Frustration among ten commuting Pauli strings on six qubits

Each site has a spin ½ with Pauli matrices X, Y, Z, and a string is a product of these. Using the relations among its commuting terms, find the lowest eigenvalue E₀ of
  (a) H = 3X₁X₂ + 3Z₅Y₆ − 4Z₁Z₂Z₃ + 4X₁X₃Z₄ + 3Z₃Y₄Z₅ − 3Z₃Y₄Y₆ + 3Z₄X₅Z₆ − 2Z₄Y₅X₆ − 5X₁X₃X₅Z₆ − 5X₂X₃X₅Z₆
  (b) H = −2Z₁Z₂ + X₅X₆ − X₁X₂Z₃ + Y₁Y₂Z₃ − Z₃Z₄X₅ + X₄Y₅Y₆ − 2X₁X₂Z₄X₅ − 2X₁X₂Z₄X₆ − 2Z₁X₃Z₅Z₆ + Z₂X₃Z₅Z₆
  (c) H = −3Z₁Z₂ − 2Z₅Z₆ − 4X₁X₂Z₃ + 5Z₁X₃X₄ + 2Z₃Z₄Z₆ − 3X₄X₅X₆ + 5Y₁Y₂Z₄Z₅ − 3Z₁X₃X₅X₆ + 2Z₂Y₃Y₄Z₅ − 5Z₃Y₄X₅Y₆
  (d) H = −Y₁Z₂ − 2X₅Z₆ − 2X₁X₂X₃ − Y₁Z₃Z₄ − 2Z₂Z₃Z₄ − 2X₃Y₄X₅ + X₃Y₄Z₆ − 2Z₄Z₅X₆ + 2Y₁Z₃Z₅X₆ − Z₂Y₃X₄Z₆

(a) Give each string the sign that H favours: g₁ = −X₁X₂, g₂ = −Z₅Y₆, g₃ = Z₁Z₂Z₃, g₄ = −X₁X₃Z₄, g₅ = −Z₃Y₄Z₅, g₆ = Z₃Y₄Y₆, g₇ = −Z₄X₅Z₆, g₈ = Z₄Y₅X₆, g₉ = X₁X₃X₅Z₆, g₁₀ = X₂X₃X₅Z₆. With the projectors uₖ = (1 − gₖ)/2,
  H = −35 + 6u₁ + 6u₂ + 8u₃ + 8u₄ + 6u₅ + 6u₆ + 6u₇ + 4u₈ + 10u₉ + 10u₁₀.

Where a product is −1, at least one factor is −1. Among the frustrated products are
  g₁g₉g₁₀ = (−X₂X₃X₅Z₆)(X₂X₃X₅Z₆) = −1, so u₁ + u₉ + u₁₀ ≥ 1
  g₂g₇g₈ = (−Z₄Y₅X₆)(Z₄Y₅X₆) = −1, so u₂ + u₇ + u₈ ≥ 1
With weights 6 and 4 they add up to 6u₁ + 4u₂ + 4u₇ + 4u₈ + 6u₉ + 6u₁₀ ≥ 10. No coefficient exceeds H's, so E₀ ≥ −35 + 10 = −25.

The strings g₁, g₂, g₃, g₄, g₅ and g₇ are independent, so some state has g₁ = −1, g₂ = g₃ = g₄ = g₅ = g₇ = 1. In it
  g₆ = g₂g₅ = 1
  g₈ = −g₂g₇ = −1
  g₉ = g₄g₇ = 1
  g₁₀ = −g₁g₄g₇ = 1
It pays for g₁ and g₈, and has energy −35 + 6 + 4 = −25. The bounds meet, so E₀ = −25.

(b) Let g₁ = Z₁Z₂, g₂ = −X₅X₆, g₃ = X₁X₂Z₃, g₄ = −Y₁Y₂Z₃, g₅ = Z₃Z₄X₅, g₆ = −X₄Y₅Y₆, g₇ = X₁X₂Z₄X₅, g₈ = X₁X₂Z₄X₆, g₉ = Z₁X₃Z₅Z₆, g₁₀ = −Z₂X₃Z₅Z₆. Then
  H = −14 + 4u₁ + 2u₂ + 2u₃ + 2u₄ + 2u₅ + 2u₆ + 4u₇ + 4u₈ + 4u₉ + 2u₁₀.

Among the frustrated products are
  g₁g₉g₁₀ = (Z₂X₃Z₅Z₆)(−Z₂X₃Z₅Z₆) = −1, so u₁ + u₉ + u₁₀ ≥ 1
  g₂g₇g₈ = (−X₁X₂Z₄X₆)(X₁X₂Z₄X₆) = −1, so u₂ + u₇ + u₈ ≥ 1
With weights 2 and 2 they add up to 2u₁ + 2u₂ + 2u₇ + 2u₈ + 2u₉ + 2u₁₀ ≥ 4, so E₀ ≥ −14 + 4 = −10.

The strings g₁, g₂, g₃, g₅, g₆ and g₉ are independent, so some state has g₁ = g₃ = g₅ = g₆ = g₉ = 1, g₂ = −1. In it
  g₄ = g₁g₃ = 1
  g₇ = g₃g₅ = 1
  g₈ = −g₂g₃g₅ = 1
  g₁₀ = −g₁g₉ = −1
It pays for g₂ and g₁₀, and has energy −14 + 2 + 2 = −10. The bounds meet, so E₀ = −10.

(c) Let g₁ = Z₁Z₂, g₂ = Z₅Z₆, g₃ = X₁X₂Z₃, g₄ = −Z₁X₃X₄, g₅ = −Z₃Z₄Z₆, g₆ = X₄X₅X₆, g₇ = −Y₁Y₂Z₄Z₅, g₈ = Z₁X₃X₅X₆, g₉ = −Z₂Y₃Y₄Z₅, g₁₀ = Z₃Y₄X₅Y₆. Then
  H = −34 + 6u₁ + 4u₂ + 8u₃ + 10u₄ + 4u₅ + 6u₆ + 10u₇ + 6u₈ + 4u₉ + 10u₁₀.

Among the frustrated products are
  g₄g₆g₈ = (−Z₁X₃X₅X₆)(Z₁X₃X₅X₆) = −1, so u₄ + u₆ + u₈ ≥ 1
  g₃g₄g₇g₉ = (−Y₁X₂Y₃X₄)(−Y₁Y₂Z₄Z₅)(−Z₂Y₃Y₄Z₅) = (Z₂Y₃Y₄Z₅)(−Z₂Y₃Y₄Z₅) = −1, so u₃ + u₄ + u₇ + u₉ ≥ 1
  g₁g₂g₃g₅g₇ = (Z₁Z₂Z₅Z₆)(X₁X₂Z₃)(−Z₃Z₄Z₆)(−Y₁Y₂Z₄Z₅) = (−Y₁Y₂Z₃Z₅Z₆)(−Z₃Z₄Z₆)(−Y₁Y₂Z₄Z₅) = (Y₁Y₂Z₄Z₅)(−Y₁Y₂Z₄Z₅) = −1, so u₁ + u₂ + u₃ + u₅ + u₇ ≥ 1
With weights 6, 4 and 4 they add up to 4u₁ + 4u₂ + 8u₃ + 10u₄ + 4u₅ + 6u₆ + 8u₇ + 6u₈ + 4u₉ ≥ 14, so E₀ ≥ −34 + 14 = −20.

The strings g₁, g₂, g₃, g₄, g₅ and g₆ are independent, so some state has g₁ = g₂ = g₃ = g₄ = 1, g₅ = g₆ = −1. In it
  g₇ = −g₁g₂g₃g₅ = 1
  g₈ = −g₄g₆ = 1
  g₉ = g₁g₂g₄g₅ = −1
  g₁₀ = g₅g₆ = 1
It pays for g₅, g₆ and g₉, and has energy −34 + 4 + 6 + 4 = −20. The bounds meet, so E₀ = −20.

(d) Let g₁ = Y₁Z₂, g₂ = X₅Z₆, g₃ = X₁X₂X₃, g₄ = Y₁Z₃Z₄, g₅ = Z₂Z₃Z₄, g₆ = X₃Y₄X₅, g₇ = −X₃Y₄Z₆, g₈ = Z₄Z₅X₆, g₉ = −Y₁Z₃Z₅X₆, g₁₀ = Z₂Y₃X₄Z₆. Then
  H = −16 + 2u₁ + 4u₂ + 4u₃ + 2u₄ + 4u₅ + 4u₆ + 2u₇ + 4u₈ + 4u₉ + 2u₁₀.

Among the frustrated products are
  g₂g₆g₇ = (X₃Y₄Z₆)(−X₃Y₄Z₆) = −1, so u₂ + u₆ + u₇ ≥ 1
  g₄g₈g₉ = (Y₁Z₃Z₅X₆)(−Y₁Z₃Z₅X₆) = −1, so u₄ + u₈ + u₉ ≥ 1
  g₁g₅g₈g₉ = (Y₁Z₃Z₄)(Z₄Z₅X₆)(−Y₁Z₃Z₅X₆) = (Y₁Z₃Z₅X₆)(−Y₁Z₃Z₅X₆) = −1, so u₁ + u₅ + u₈ + u₉ ≥ 1
With weights 2, 2 and 2 they add up to 2u₁ + 2u₂ + 2u₄ + 2u₅ + 2u₆ + 2u₇ + 4u₈ + 4u₉ ≥ 6, so E₀ ≥ −16 + 6 = −10.

The strings g₁, g₂, g₃, g₄, g₆ and g₈ are independent, so some state has g₁ = g₂ = g₃ = g₄ = g₆ = g₈ = 1. In it
  g₅ = g₁g₄ = 1
  g₇ = −g₂g₆ = −1
  g₉ = −g₄g₈ = −1
  g₁₀ = g₁g₂g₄g₆ = 1
It pays for g₇ and g₉, and has energy −16 + 2 + 4 = −10. The bounds meet, so E₀ = −10.